Casimir inequalities for a spin-(½, 1, ½, ½) Heisenberg strip with four sites, one square and one hexagon per cell

Each cell n ∈ ℤ has spins aₙ, bₙ, cₙ and dₙ of lengths ½, 1, ½ and ½ (ħ = 1), and

H = Σₙ [aₙ·bₙ + aₙ·aₙ₊₁ + bₙ·cₙ + bₙ·bₙ₊₁ + cₙ·dₙ + dₙ·dₙ₊₁].

Bound the ground-state energy per cell, e, in exact rationals by adding angular momenta.

Bounds and percentage ranges are rounded outwards (lower ends down, upper ends up), but a fraction's decimal after ≈ is rounded to the nearest. The gap and percentages come from the printed bounds.

Averaged over n, let x = ⟨aₙ·bₙ⟩, y = ⟨aₙ·aₙ₊₁⟩, z = ⟨bₙ·cₙ⟩, u = ⟨bₙ·bₙ₊₁⟩, v = ⟨cₙ·dₙ⟩ and w = ⟨dₙ·dₙ₊₁⟩, so that e = x + y + z + u + v + w. A block here is two groups of spins, with one coupling inside each and one between them. The pairs in a group of total length A add up to [A(A + 1) − Σs(s + 1)]/2, and groups of lengths A ≥ B have a scalar product in [−B(A + 1), AB]. A block's lowest level is a linear inequality on the means, and a linear program combines these.

Single bonds give x ≥ −1, y ≥ −3/4, z ≥ −1, u ≥ −2, v ≥ −3/4 and w ≥ −3/4, so e ≥ −1 − 3/4 − 1 − 2 − 3/4 − 3/4 = −25/4 = −6.25.

Blocks of three spins:
- a₁·(b₁ + a₂) ≥ −½×(3/2 + 1), so x + y ≥ −5/4 (the last optimum had −7/4).
- c₁·(b₁ + d₁) ≥ −½×(3/2 + 1), so z + v ≥ −5/4 (was −7/4).
- b₂·(b₁ + b₃) ≥ −1×(2 + 1), so u ≥ −3/2 (was −2).
- d₂·(d₁ + d₃) ≥ −½×(1 + 1), so w ≥ −1/2 (was −3/4).
Then e = (x + y) + (z + v) + u + w ≥ −5/4 − 5/4 − 3/2 − 1/2 = −9/2 = −4.5. An optimal point is x = −1, y = −1/4, z = −3/4, u = −3/2, v = −1/2, w = −1/2.

Blocks of four spins:
- a₂·(a₁ + b₂ + a₃) ≥ −½×(2 + 1), so x + 2y ≥ −3/2.
- b₁·(a₁ + c₁ + b₂) ≥ −1×(2 + 1), so x + z + u ≥ −3 (was −13/4).
- b₂·(b₁ + a₂ + b₃) ≥ −1×(5/2 + 1), so x + 2u ≥ −7/2 (was −4).
- b₂·(b₁ + c₂ + b₃) ≥ −1×(5/2 + 1), so z + 2u ≥ −7/2 (was −15/4).
- d₂·(d₁ + c₂ + d₃) ≥ −½×(3/2 + 1), so v + 2w ≥ −5/4 (was −3/2).
Then e = (1/2)(x + 2y) + (1/3)(x + z + u) + (1/6)(x + 2u) + (1/6)(z + 2u) + (1/2)(z + v) + (1/2)(v + 2w) ≥ −3/4 − 1 − 7/12 − 7/12 − 5/8 − 5/8 = −25/6 ≈ −4.1667. An optimal point is x = −5/6, y = −1/3, z = −5/6, u = −4/3, v = −5/12, w = −5/12.

Blocks of five spins:
- b₂·(b₁ + a₂ + c₂ + b₃) ≥ −1×(3 + 1), so x + z + 2u ≥ −4 (was −13/3).
Then e = (1/2)(x + 2y) + (1/2)(x + z + 2u) + (1/2)(z + v) + (1/2)(v + 2w) ≥ −3/4 − 2 − 5/8 − 5/8 = −4. An optimal point is x = −1, y = −1/4, z = −1/2, u = −5/4, v = −3/4, w = −1/4. Such blocks of six gain nothing in x, y, z, u, v and w alone.

All two-group blocks of up to six among nine consecutive spins (ordered a₁, b₁, c₁, d₁, a₂, …), with 26 unknowns, stay at −4.

From above, take products of blocks in which two groups at full length are coupled to their least total spin. The projection theorem gives the moments, and a bond between blocks has their product. Periods of 1 and 2 cells were searched.
- Single spins, repeated every two cells: point a₁, c₁, b₂, d₂ up and b₁, d₁, a₂, c₂ down. Then x = −1/2, y = −1/4, z = −1/2, u = −1, v = −1/4 and w = −1/4, so e ≤ −11/4 = −2.75.
- Pairs: nothing lower was found.
- Up to five spins, repeated every two cells: couple a₁ + c₁ + b₂ (spin 2) with b₁ + a₂ (spin 3/2) to total spin ½, pointing up, so that, for example, ⟨a₁·a₂⟩ = −3/8, ⟨b₁·b₂⟩ = −3/2, ⟨a₁·b₁⟩ = −3/4, ⟨aᶻ₁⟩ = 1/4, ⟨bᶻ₂⟩ = 1/2, ⟨bᶻ₁⟩ = −1/3 and ⟨aᶻ₂⟩ = −1/6; couple d₁ + c₂ (spin 1) with d₂ to total spin ½, pointing down, so that, for example, ⟨d₁·d₂⟩ = −1/2, ⟨dᶻ₁⟩ = −1/3 and ⟨dᶻ₂⟩ = 1/6. Then x = −3/4, y = (−3/8 − 1/24)/2 = −5/24, z = (−3/4 − 1/6)/2 = −11/24, u = (−3/2 − 1/6)/2 = −5/6, v = (−1/12 − 1/2)/2 = −7/24 and w = (−1/2 − 1/18)/2 = −5/18, so e ≤ −203/72 ≈ −2.8194.

Numerically, weighted clusters of 11 spins certify e ≥ −3.858 (0.7 s for the best cluster tried), and a matrix-product state of bond dimension 32 certifies e ≤ −3.608 (1 s). The gap between the rational bounds −4 and −203/72 is 1.18, about 33% of |e| ≈ 3.608. By the numerical bounds, the rational lower bound's own error is 12 to 34% of that gap.

The matrix-product state has x = −0.6730, y = −0.3444, z = −0.6740, u = −1.1608, v = −0.4068 and w = −0.3491 (uncertified). Its excess over −4, which includes its own error, is the sum of each inequality's slack times its multiplier:

inequality | slack | multiplier | product
x + 2y ≥ −3/2 | 0.1382 | 1/2 | 0.0691
x + z + 2u ≥ −4 | 0.3314 | 1/2 | 0.1657
z + v ≥ −5/4 | 0.1692 | 1/2 | 0.0846
v + 2w ≥ −5/4 | 0.1450 | 1/2 | 0.0725

These products, from the rounded means, add up to 0.3919.

With coupling J on the w bonds, e = x + y + z + u + v + Jw. The inequalities above give:

J | optimal x, y, z, u, v, w | e ≥
0 to 1 | −1, −1/4, −1/2, −5/4, −3/4, −1/4 | −15/4 − (1/4)J
1 to 4 | −1, −1/4, −1, −1, −1/4, −1/2 | −7/2 − (1/2)J